Certifying the spin gap of a C₁₂H₁₂ cation with one hexagon in the Hubbard model

The neutral parent is C₁₂H₁₂, with the SMILES [CH2]C(=C)c1ccccc1C([CH2])=C. Its 12 carbons, numbered in that order, have one π orbital each, and the 12 bonds are 1–2–3, 4–5–…–11, 2–4, 4–9 and 10–12. The Hamiltonian is H = −t Σ hᵢⱼ + U Σ nᵢ↑nᵢ↓, where hᵢⱼ = Σσ (c†ᵢσ cⱼσ + h.c.) hops along a bond. Here t = 1 and U = 6, so energies are in units of t.

For 11 π electrons in this finite lattice model, E(S) is the lowest energy with total spin S. Which spin lies lowest, and by how much?

Bounds are rounded outwards (lower ones down, upper ones up). Gaps and ratios come from the rounded numbers.

The Hückel levels are ±2.323, ±1.695, ±1.545, ±0.902, ±0.729 and 0 (twice), so 11 free electrons leave an open shell, with one in the two orbitals at 0. That level is spanned by |1⟩ − |3⟩ and |11⟩ − |12⟩, which share no atom. The table has the first four of the six possible spins.

S | multiplets | free electrons | E(S) ≤ (Lanczos vector)
1/2 | 339,768 | −14.39 | −6.2771
3/2 | 283,140 | −13.66 | −6.3204
5/2 | 94,380 | −12.03 | −5.6433
7/2 | 13,728 | −9.58 | −4.7718

The trial states suggest Δ = E(1/2) − E(3/2) ≈ 0.0433, but a positive lower bound on Δ needs a lower bound on E(1/2) above −6.3204. We minimize ⟨H⟩ over moments for which ⟨A†B⟩ is a positive semidefinite matrix, and verify the dual solution in interval arithmetic. The sector enters as ⟨A†Z⟩ = 0 for Z = Σnᵢ − 11 and the total Sᶻ − S and S⁺, which annihilate a multiplet's top state. Moments are averaged over the eight permutations of the atoms that preserve H. Rung 0 draws A and B from 1, cᵢσ, nᵢ, nᵢ↑nᵢ↓, cᵢ↑cᵢ↓ and the spins Sᵢ, and each later rung adds a family, all together with adjoints, spin-rotated images and i ↔ j.

rung | added | moments | seconds | E(1/2) ≥ | E(3/2) ≥ | Δ ≥ | Δ ≤
0 | – | 335 and 335 | 0.5 | −14.3875 | −13.6582 | −8.0671 | 7.3811
1 | nᵢ↓cᵢ↑ on the 12 atoms | 479 and 479 | 0.6 | −8.0657 | −7.8234 | −1.7453 | 1.5463
2 | Sᶻᵢcⱼ↑ + S⁻ᵢcⱼ↓ on the 12 bonds | 1008 and 1008 | 2.7 | −7.2525 | −7.0645 | −0.9321 | 0.7874
3 | Sᶻᵢcₖ↑ + S⁻ᵢcₖ↓ on the 16 pairs i, k two bonds apart | 2237 and 2237 | 21 | −7.0116 | −6.8911 | −0.6912 | 0.6140
4 | nᵢcⱼ↑ on the 12 bonds | 3386 and 3386 | 61 | −6.8988 | −6.7559 | −0.5784 | 0.4788
5 | three-site density matrices, ρ ⪰ 0 on the 16 connected triples | 4071 and 4071 | 110 | −6.7406 | −6.6388 | −0.4202 | 0.3617

No rung proves Δ > 0: the last leaves 0.4635 between the bounds on E(1/2), which is 11 times the expected gap. The differences of each rung's two lower bounds, −0.2423, −0.1880, −0.1205, −0.1429 and −0.1018 from rung 1 on, are only estimates, and rungs 1, 2, 3, 4 and 5 have the sign opposite to the trial states'.

Fixing Sᶻ = 1/2 alone could never prove this order, since the quartet has such a component too. At rung 2 the bound with no condition on the spin is −7.2767, against −7.2525 for S = 1/2.

Some uncertified moments at rung 5, beside the symmetry-averaged trial states', are:

moment | S = 1/2, optimum | S = 1/2, trial | S = 3/2, optimum | S = 3/2, trial
⟨Sᶻ₁⟩ | 0.141 | 0.085 | 0.340 | 0.369
⟨Sᶻ₂⟩ | −0.046 | −0.048 | −0.093 | −0.139
⟨Sᶻ₄⟩ | 0.012 | 0.119 | 0.074 | 0.139
⟨Sᶻ₅⟩ | −0.002 | −0.057 | 0.036 | −0.055
⟨Sᶻ₆⟩ | 0.004 | 0.068 | 0.054 | 0.068
⟨h₁₂⟩ | 0.791 | 0.773 | 0.760 | 0.770
⟨h₂₄⟩ | 0.758 | 0.712 | 0.780 | 0.749
⟨h₄₅⟩ | 0.871 | 0.812 | 0.854 | 0.793
⟨h₄₉⟩ | 0.811 | 0.710 | 0.793 | 0.698
⟨h₅₆⟩ | 0.923 | 0.955 | 0.928 | 1.006
⟨h₆₇⟩ | 0.892 | 0.752 | 0.858 | 0.698
electrons per orbital at −0.902 | 1.432 | 1.466 | 1.422 | 1.561
electrons per orbital at −0.729 | 1.258 | 1.056 | 1.140 | 0.953
electrons per orbital at 0.000 | 0.955 | 1.000 | 0.997 | 1.000
electrons per orbital at 0.729 | 0.315 | 0.318 | 0.355 | 0.291
electrons per orbital at 0.902 | 0.275 | 0.335 | 0.312 | 0.368

For other values of U the first rungs give these lower bounds on Δ.

U | E(3/2) ≤ | E(1/2) ≤ | difference | rung 1 | rung 2 | rung 3
1 | −11.671 | −12.100 | −0.429 | −0.679 | −0.569 | −0.499
2 | −10.041 | −10.232 | −0.191 | −0.962 | −0.577 | −0.430
4 | −7.722 | −7.672 | 0.050 | −1.472 | −0.788 | −0.569
8 | −5.449 | −5.411 | 0.038 | −1.868 | −0.986 | −0.737
16 | −3.946 | −3.922 | 0.024 | −1.941 | −0.971 | −0.724